20 strictly correlated electrons in a dome-shaped dot with a dome-shaped core

In the continuous plane, 20 electrons have a density ρ that is the sum of a part ∝ (1 − r²/4)² for r < 2, holding 1, and a part ∝ (1 − r²/36) for r < 6, holding 19. Pairs at distance d repel with w = 1/d. V is the least mean repulsion of any plan, a joint distribution of the 20 positions with density ρ.

Bounds on V and on integrals are rounded outwards (lower ones down, upper ones up), and percentages come from the printed numbers unless stated otherwise. The tangent's constant term is rounded down.

For a closed-form bound, project each position stereographically to a unit vector X in three dimensions, with r = 2.5 on the equator. Then 1/d = cc′/|X − X′| for c² = 5/(6.25 + r²). By its tangent in |X − X′|² near 1.45², 1/|X − X′| is at least 0.7064 + 0.328 X·X′. The pair sums are squares of Σc and ΣcX less self-terms, and a mean square is at least the squared mean. With ∫ρc ≥ 11.67, ∫ρc² ≤ 7.257 and |∫ρcX| ≥ 0.27, this gives V ≥ ½[0.7064(11.67² − 7.257) + 0.328(0.27² − 7.257)] ≥ 44.3.

Upper bounds. The mean number N(r) within r is 1, 2, … at r = 0.769, 1.13, 1.44, 1.73, 2.00, 2.26, 2.49, 2.72, 2.93, 3.14, 3.35, 3.56, 3.76, 3.97, 4.19, 4.41, 4.66, 4.93, 5.27. Cut ρ into 2000 thin annuli of equal weight, deal them into 100 equally likely configurations, optimize each one's angles and rotate it at random. Placing electrons at N(r) = t, 1 + t, 2 + t, … for 0 < t < 1 gives V ≤ 52.413, the zigzag t, 2 − t, 2 + t, 4 − t, 4 + t, … gives 52.375, and annealing the deal gives 52.317 (12 s).

Lower bounds. Suppose w ≥ g = u(r) + u(r′) + Σ_{l≤L} K_l(r, r′) cos lθ at all radii and mutual angles θ, where each kernel K_l is positive semidefinite. Summed over all pairs and self-pairs, its term is a sum of squared multipole moments, which average at least those of ρ (zero for l > 0). So V ≥ 19∫ρu + ½∬ρρK₀ − ½Σ∫ρK_l(r, r). A semidefinite program finds g in 20 radial splines, and interval arithmetic checks it everywhere, lowering it slightly where needed. Gaps to the best plan are relative to its repulsion:
L | unknowns | V ≥ | gap | time | g at r = r′ = 3.1
0 | 210 | 35.003 | 33% | 5 s | 0.161
1 | 420 | 45.018 | 14% | 7 s | 0.228 + 0.100 cos θ
2 | 630 | 48.955 | 6.4% | 8 s | 0.267 + 0.159 cos θ + 0.053 cos 2θ
3 | 840 | 50.745 | 3.0% | 9 s | 0.294 + 0.200 cos θ + 0.086 cos 2θ + 0.031 cos 3θ
4 | 1050 | 51.599 | 1.4% | 11 s | 0.313 + 0.230 cos θ + 0.111 cos 2θ + 0.051 cos 3θ + 0.018 cos 4θ
6 | 1470 | 52.181 | 0.26% | 15 s | 0.336 + 0.268 cos θ + 0.142 cos 2θ + 0.077 cos 3θ + 0.039 cos 4θ + 0.017 cos 5θ + 0.006 cos 6θ
8 | 1890 | 52.276 | 0.078% | 15 s | 0.344 + 0.282 cos θ + 0.154 cos 2θ + 0.087 cos 3θ + 0.048 cos 4θ + 0.024 cos 5θ + 0.011 cos 6θ + 0.004 cos 7θ + 0.001 cos 8θ
12 | 2730 | 52.280 | 0.071% | 35 s | 0.345 + 0.283 cos θ + 0.155 cos 2θ + 0.088 cos 3θ + 0.049 cos 4θ + 0.025 cos 5θ + 0.012 cos 6θ + 0.005 cos 7θ + 0.001 cos 8θ
Terms of g under 0.0005 in size are left out.

So 52.280 ≤ V ≤ 52.317. What follows is uncertified. In the best plan, multipole fluctuations account for 4% of the unrounded gap (l = 1), 6% (l = 2), 3% (l = 3), 3% (l = 4), 2% (l = 5) and 2% (l = 6). The rest is any other l, w − g on the plan's pairs, and discretization.

The bound's derivative approximates the Kantorovich potential v = δV/δρ; a trap −v would balance the repulsion. The last three columns are averages over the best plan, for an electron at r and for the count within r:
r | N(r) | ρ | v − v(5.7) | r² × outward force | distance to nearest neighbour | count's variance
0.33 | 0.19 | 0.56 | 4.27 | 0.03 | 1.5 | 0.2
0.59 | 0.60 | 0.53 | 4.17 | 0.15 | 1.4 | 0.2
1.3 | 2.55 | 0.40 | 3.73 | 1.25 | 1.5 | 0.4
1.9 | 4.62 | 0.30 | 3.25 | 3.07 | 1.6 | 0.7
2.5 | 7.02 | 0.28 | 2.74 | 5.42 | 1.7 | 0.6
2.9 | 8.84 | 0.26 | 2.39 | 7.65 | 1.9 | 0.6
3.4 | 11.24 | 0.23 | 1.92 | 10.97 | 2.0 | 0.6
3.8 | 13.19 | 0.20 | 1.54 | 13.65 | 2.1 | 0.8
4.2 | 15.06 | 0.17 | 1.17 | 16.13 | 2.2 | 0.8
4.7 | 17.16 | 0.13 | 0.734 | 18.28 | 2.3 | 0.7
5.4 | 19.31 | 0.064 | 0.204 | 19.88 | 2.6 | 0.4
5.7 | 19.82 | 0.033 | 0 | 20.17 | 2.7 | 0.1

How closely the rounded series for g follow w at r = r′ = 3.1 (rounded and not yet lowered, they can slightly exceed it):
θ | w | L = 1 | L = 2 | L = 4 | L = 12
15° | 1.236 | 0.325 | 0.466 | 0.676 | 0.844
30° | 0.623 | 0.315 | 0.431 | 0.559 | 0.605
45° | 0.421 | 0.299 | 0.379 | 0.422 | 0.421
60° | 0.323 | 0.278 | 0.320 | 0.313 | 0.323
75° | 0.265 | 0.254 | 0.262 | 0.249 | 0.265
90° | 0.228 | 0.228 | 0.214 | 0.220 | 0.228
105° | 0.203 | 0.202 | 0.180 | 0.202 | 0.204
120° | 0.186 | 0.178 | 0.161 | 0.185 | 0.186
150° | 0.167 | 0.141 | 0.156 | 0.160 | 0.166
180° | 0.161 | 0.128 | 0.161 | 0.161 | 0.161

Each program's dual is a relaxed pair distribution. In any plan 20 + 2⟨Σ_{i<j} cos lθ⟩ is a mean square, but these distributions need to keep it nonnegative only for l ≤ L:
l | L = 1 | L = 2 | L = 4 | L = 12 | plan
1 | 0.1 | 0.2 | 0.1 | 0.1 | 0.1
2 | −351 | 0.2 | 0.9 | 0.3 | 0.2
3 | 75 | −336 | 1.4 | 3 | 1.8
4 | 373 | 90 | 3 | 3 | 4
5 | −68 | 50 | −276 | 1.2 | 1.9
6 | −305 | 335 | 109 | 22 | 23